Low levels of a potential that changes its power, bounded by tangent power laws

In the continuum in three dimensions, H = −∇² + V(r) (ħ = 1, mass ½), with V(r) = 4r√(1 + r²). A level (n,ℓ) has n radial nodes and angular momentum ℓ. Bound (0,0), (0,1), (0,2), (0,3), (2,0), (1,2), (2,1), (1,3) and (3,0), with errors relative to each level's kinetic energy.

Bounds are rounded outwards (lower ones down, upper ones up). Errors and gaps come from the printed numbers.

Here V′ = 4(1 + 2r²)/√(1 + r²) is positive, and V″ = 4r(3 + 2r²)/(1 + r²)^(3/2). If V is a convex function of h(r), each tangent c + a h lies below V and bounds every level from below, by min–max. Concavity gives upper bounds. Any contact radius t is valid. The tables round the best t, and give the tangent's a and c, the level in the potential a h, and the bound that results. Errors are measured from the middle of the node count's intervals, in the last table.

For h = −1/r, rV″ + 2V′ = 4(2 + 9r² + 6r⁴)/(1 + r²)^(3/2) is positive, so V is convex in h. Then a = 4t²(1 + 2t²)/√(1 + t²) and c = 4t(2 + 3t²)/√(1 + t²). The Coulomb levels give E ≥ c − 0.25a²/N², with N = n + ℓ + 1. This is best where t³V′ = 4t³(1 + 2t²)/√(1 + t²) equals 2N².
level | N | t | a | c | level of a h | lower | error
(0,0) | 1 | 0.68 | 2.944 | 7.619 | −2.167 | 5.45 | 63%
(0,1) | 2 | 0.98 | 8.014 | 13.666 | −4.014 | 9.65 | 39%
(0,2) | 3 | 1.21 | 14.655 | 19.709 | −5.966 | 13.74 | 28%
(0,3) | 4 | 1.41 | 22.893 | 25.985 | −8.189 | 17.79 | 22%
(2,0) | 3 | 1.21 | 14.66 | 19.71 | −5.97 | 13.7 | 90%
(1,2) | 4 | 1.41 | 22.893 | 25.985 | −8.189 | 17.7 | 55%
(2,1) | 4 | 1.41 | 22.893 | 25.985 | −8.189 | 17.7 | 77%
(1,3) | 5 | 1.58 | 32.00 | 32.07 | −10.24 | 21.8 | 46%
(3,0) | 4 | 1.41 | 22.893 | 25.985 | −8.189 | 17.7 | 93%

For h = r², rV″ − V′ = −4/(1 + r²)^(3/2) is negative, so V is concave in h. Then a = 2(1 + 2t²)/(t√(1 + t²)) and c = 2t/√(1 + t²). The oscillator gives E ≤ c + M√a, with M = 4n + 2ℓ + 3. This is best where t³V′ = 4t³(1 + 2t²)/√(1 + t²) equals 0.5M².
level | M | t | a | c | level of a h | upper | error
(0,0) | 3 | 0.85 | 4.383 | 1.295 | 6.281 | 7.58 | 4.3%
(0,1) | 5 | 1.11 | 4.17785 | 1.4859 | 10.2199 | 11.706 | 1.4%
(0,2) | 7 | 1.31 | 4.10587 | 1.5897 | 14.1841 | 15.774 | 0.65%
(0,3) | 9 | 1.49 | 4.0693394 | 1.660663 | 18.155343 | 19.817 | 0.36%
(2,0) | 11 | 1.65 | 4.0490 | 1.710 | 22.134 | 23.85 | 1.7%
(1,2) | 11 | 1.65 | 4.04904 | 1.7104 | 22.1344 | 23.845 | 0.81%
(2,1) | 13 | 1.8 | 4.0362 | 1.748 | 26.117 | 27.87 | 1.1%
(1,3) | 13 | 1.8 | 4.03623 | 1.7483 | 26.1175 | 27.866 | 0.51%
(3,0) | 15 | 1.93 | 4.0283 | 1.776 | 30.106 | 31.89 | 1.2%

For h = r, V″ = 4r(3 + 2r²)/(1 + r²)^(3/2) is positive, so V is convex in h. Then a = 4(1 + 2t²)/√(1 + t²) and c = −4t³/√(1 + t²). By scaling, E ≥ c + ε a^(2/3), where ε is a node-count bound for −∇² + r.
level | ε | t | a | c | level of a h | lower | error
(0,0) | 2.3381 | 0.81 | 7.1869 | −1.652 | 8.707 | 7.05 | 13%
(0,1) | 3.3612 | 1.08 | 9.0573 | −3.423 | 14.605 | 11.18 | 8.8%
(0,2) | 4.2481 | 1.29 | 10.607 | −5.261 | 20.508 | 15.24 | 6.9%
(0,3) | 5.0509 | 1.47 | 11.9733 | −7.147 | 26.435 | 19.28 | 5.6%
(2,0) | 5.5205 | 1.57 | 12.743 | −8.32 | 30.12 | 21.8 | 17%
(1,2) | 5.6297 | 1.6 | 12.97 | −8.68 | 31.08 | 22.4 | 12%
(2,1) | 6.2076 | 1.72 | 13.91 | −10.23 | 35.90 | 25.6 | 16%
(1,3) | 6.3321 | 1.75 | 14.14 | −10.64 | 37.03 | 26.3 | 11%
(3,0) | 6.7867 | 1.84 | 14.843 | −11.90 | 40.99 | 29.0 | 18%

A validated node count gives the true levels. They are shown with the gap between the best bounds above, the uncertified kinetic energy and mean radius, and the local power 1 + rV″/V′ there:
level | E between | envelope gap | ⟨T⟩ | ⟨r⟩ | power
(0,0) | 7.443 and 7.444 | 17% | 3.14 | 0.778 | 1.72
(0,1) | 11.6323 and 11.6324 | 10% | 5.12 | 1.05 | 1.85
(0,2) | 15.7275 and 15.7276 | 7.5% | 7.10 | 1.27 | 1.91
(0,3) | 19.7844 and 19.7845 | 5.9% | 9.08 | 1.45 | 1.94
(2,0) | 23.6625 and 23.6626 | 18% | 11.1 | 1.49 | 1.94
(1,2) | 23.7553 and 23.7554 | 13% | 11.1 | 1.54 | 1.95
(2,1) | 27.7267 and 27.7268 | 17% | 13.1 | 1.64 | 1.96
(1,3) | 27.7995 and 27.7996 | 12% | 13.1 | 1.70 | 1.96
(3,0) | 31.705 and 31.706 | 19% | 15.1 | 1.74 | 1.96

Of the eight steps between these levels in order of energy, the envelopes prove (0,0) < (0,1), (0,1) < (0,2), (0,2) < (0,3), (0,3) < (2,0), (1,2) < (2,1) and (1,3) < (3,0). Convexity in −1/r itself (Baumgartner–Grosse–Martin) puts (1,2) above (0,3), (2,1) above (1,2) and (3,0) above (2,1), in fact by 4.0, 4.0 and 4.0. Concavity in r² puts (2,0) below (1,2) and (2,1) below (1,3), in fact by 0.093 and 0.073.